The Hartree–Fock weight in MgCl⁻, from energy moments

MgCl⁻ has a bond of 2.42 Å, with z pointing from Mg to Cl. Ĥ is the Coulomb Hamiltonian of 10 electrons (20 more are frozen) in 8 orbitals: 7σ² 8σ² 3π⁴ 9σ² of Hartree–Fock (RHF) in aug-cc-pVDZ, and the span of their 3 most occupied MP2 natural virtuals. Its rounded integrals define a finite-basis problem, not the continuum one. Energies are in mEh, with totals counted from E(RHF) = −659.212 Eh. The Fock levels are 7σ −843 (92% on Cl), 8σ −286 (91% on Cl), 3π −250 (97% on Cl), 9σ −52 (96% on Mg), 4π 364 (97% on Mg) and 10σ 694. Percentages are uncertified weights of orbitals on atoms and, below, of vectors in excitations i → a of the RHF determinant (only the largest are listed).

ψ is the lowest of 328 ¹A₁ states (in C₂v), with energy E₀. Bound w = |⟨Φ|ψ⟩|², for the RHF determinant Φ, from its Lanczos coefficients a_k (diagonal) and b_k, which encode its energy moments, and a sharp floor under the second level. Bounds are rounded outwards. Widths are taken from the printed bounds; other table entries, intermediate steps and diagnostics use unrounded values.

As exceptions, (V/D)², the share of the variance and the share of the slack come from the printed numbers.

The second ¹A₁ level (96% 3π → 4π), rounded down, is β = 347. A verified Cholesky factorization of Ĥ − β plus a rank-one term proves that only ψ lies below it (this step needs the whole matrix, and is not timed below). So w is Φ's whole weight below 347. These are the heaviest excitations in ψ, each with the norm V and mean energy D of its part of ĤΦ, and the first-order weight (V/D)² (all uncertified):
excitation | coupling V | energy D | (V/D)² | weight in ψ
9σ² → 4π² | 55 | 526 | 0.011 | 0.0099
8σ 3π → 4π 10σ | 107 | 1244 | 0.0074 | 0.0060
8σ² → 10σ² | 90 | 1323 | 0.0046 | 0.0036
3π² → 4π² | 65 | 1085 | 0.0036 | 0.0030
8σ 9σ → 4π² | 21 | 625 | 0.0011 | 0.00091

Their V² make up 82% of the variance, b₁² = 181.80². With a₁ = 0, Cantelli's inequality gives w ≥ 347²/(347² + 181.80²) ≈ 0.784. Next, a₂ = 1421.72, so the Ritz values are 710.86 ∓ √(710.86² + 181.80²) = −22.88 and 1444.60. As E₀ is below the first, averaging (Ĥ − 1444.60)² in Φ gives w ≤ (181.80² + 1444.60²)/1467.48² ≈ 0.985 (Gauss). For the other side, the pivots of the Lanczos matrix minus β start from d₁ = −347, with d₂ = 1421.72 − 347 + 181.80²/347 = 1170.0. Closing the chain with a* = β + b₂²/d₂ = 347 + 565.83²/1170.0 = 620.6 makes β an eigenvalue, with the levels −34.2, 347 and 1729.5 (Gauss–Radau) and the lowest eigenvector (1, −0.1880, 0.1625). No spectrum with these moments has less weight below β (Chebyshev–Markov–Stieltjes), so w ≥ 1/(1 + 0.1880² + 0.1625²) ≈ 0.941.

Repeating this for 9 steps (1 ms to find a_k and b_k), the lowest levels also enclose E₀ (Lehmann, Ritz). The last column uses the uncertified w = 0.97349:
k | a_k | b_k | d_k | a* | E₀ ≥ | E₀ ≤ | w ≥ | w ≤ | width/(1 − w)
1 | 0 | 182 | −347 | 252 | −95.3 | 0 | 0.784 | 1 | 8.1
2 | 1422 | 566 | 1170 | 621 | −34.2 | −22.8 | 0.941 | 0.985 | 1.7
3 | 2003 | 984 | 1382 | 1047 | −28.4 | −25.6 | 0.965 | 0.980 | 0.57
4 | 2275 | 1392 | 1228 | 1925 | −27.6 | −26.4 | 0.9699 | 0.9763 | 0.24
5 | 3264 | 1232 | 1340 | 1479 | −27.22 | −26.86 | 0.9717 | 0.9744 | 0.10
6 | 3901 | 1472 | 2421 | 1242 | −27.056 | −26.957 | 0.97291 | 0.97378 | 0.033
7 | 3236 | 1510 | 1994 | 1491 | −27.012 | −26.980 | 0.97330 | 0.97362 | 0.012
8 | 3214 | 1303 | 1723 | 1333 | −26.9983 | −26.9887 | 0.97343 | 0.97355 | 0.0045
9 | 2668 | 1257 | 1335 | 1531 | −26.9951 | −26.9918 | 0.973474 | 0.973515 | 0.0015

At k = 3, 57% of the slack is in the lower bound, whose spectrum puts 0.020 at 347. The true second level has no weight, and the heaviest excited levels have 0.0067 at 492 (86% 9σ² → 4π²), 0.0041 at 610 (83% 8σ 9σ → 4π²) and 0.0055 at 1385 (50% 8σ² → 10σ²), uncertified. Lowering β to 160 or 48 would leave w ≥ 0.936 or 0.787. Knowing E₀ = −26.99 would give Eckart's w ≥ 347/373.99 ≈ 0.927, and Gordon's w ≤ 1/(1 + (26.99/181.80)²) ≈ 0.979, and then [0.9683, 0.9752] at k = 2, [0.9721, 0.9739] at k = 3 and [0.97289, 0.97359] at k = 4.

Varying Mg–Cl, with new orbitals each time:
Mg–Cl | b₁ | a₂ | b₂ | β | w ≥ (Cantelli) | w at k = 2 | w later | heaviest excitation
2.10 Å | 189 | 1535 | 580 | 362 | 0.785 | [0.946, 0.986] | [0.9727, 0.9751] at k = 5 | 1.0% 9σ² → 4π²
2.42 Å | 182 | 1422 | 566 | 347 | 0.784 | [0.941, 0.985] | [0.9717, 0.9744] at k = 5 | 0.99% 9σ² → 4π²
2.80 Å | 168 | 1309 | 560 | 338 | 0.801 | [0.940, 0.985] | [0.9725, 0.9752] at k = 5 | 0.90% 9σ² → 4π²
3.30 Å | 154 | 1245 | 546 | 339 | 0.828 | [0.945, 0.986] | [0.9746, 0.9790] at k = 4 | 0.74% 9σ² → 4π²
3.90 Å | 149 | 1294 | 518 | 371 | 0.861 | [0.959, 0.988] | [0.9811, 0.9831] at k = 4 | 0.49% 8σ 3π → 4π 10σ